A separable force with a repulsive part

(a) An s wave u(r), with u(0) = 0, has the energy ∫u′² − g(∫Au)² + h(∫Bu)², where A = e^(−r), B = e^(−3r), g = 4 and h = 12. Enclose its lowest energy E₀.
(b) As in (a), with g = 20.

Bounds are rounded outwards (lower ones down, upper ones up), and the test's values are rounded towards 1. Gaps and percentages come from the rounded numbers as printed.

(a) Dropping both positive terms, E₀ ≥ −g∫A² = −4(1/2) = −2. To keep the kinetic energy, let [·, ·] be the form of the inverse of κ² − d²/dr², so that [e^(−ar), e^(−br)] = 1/((a + b)(a + κ)(b + κ)). By Cauchy–Schwarz, E₀ ≥ −κ² exactly when g([A, A] − [A, B]²/(1/h + [B, B])) ≤ 1.

Without the repulsion, κ = 5/12 passes, as g[A, A] = 4(72/289) = 288/289 ≤ 1. So E₀ ≥ −25/144.

At κ = 1/3, [A, A] = 9/32, [A, B] = 9/160 and [B, B] = 3/200. The test gives 4(9/32 − (9/160)²/(59/600)) ≤ 0.9963, so E₀ ≥ −1/9.

At κ = 5/16, [A, A] = 128/441, [A, B] = 64/1113 and [B, B] = 128/8427. The test gives 4(128/441 − (64/1113)²/(1107/11236)) ≥ 1.026, so E₀ < −25/256.

So −0.1112 ≤ E₀ ≤ −0.0976, a gap of 12% of the binding energy. Numerically (uncertified) E₀ ≈ −0.10939. On the same scale the lower bounds −2.0000, −0.1737 and −0.1112 miss it by 1728%, 59% and 1.7%, and the upper by 11%.

(b) Dropping both positive terms, E₀ ≥ −g∫A² = −20(1/2) = −10.

Without the repulsion, κ = 7/3 passes, as g[A, A] = 20(9/200) = 9/10 ≤ 1. So E₀ ≥ −49/9.

At κ = 11/5, [A, A] = 25/512, [A, B] = 25/1664 and [B, B] = 25/4056. The test gives 20(25/512 − (25/1664)²/(121/1352)) ≤ 0.927, so E₀ ≥ −121/25.

At κ = 2, [A, A] = 1/18, [A, B] = 1/60 and [B, B] = 1/150. The test gives 20(1/18 − (1/60)²/(9/100)) ≥ 1.049, so E₀ < −4.

So −4.84 ≤ E₀ ≤ −4.00, a gap of 19% of the binding energy. Numerically (uncertified) E₀ ≈ −4.308. On the same scale the lower bounds −10.00, −5.45 and −4.84 miss it by 132%, 27% and 12%, and the upper by 7.1%.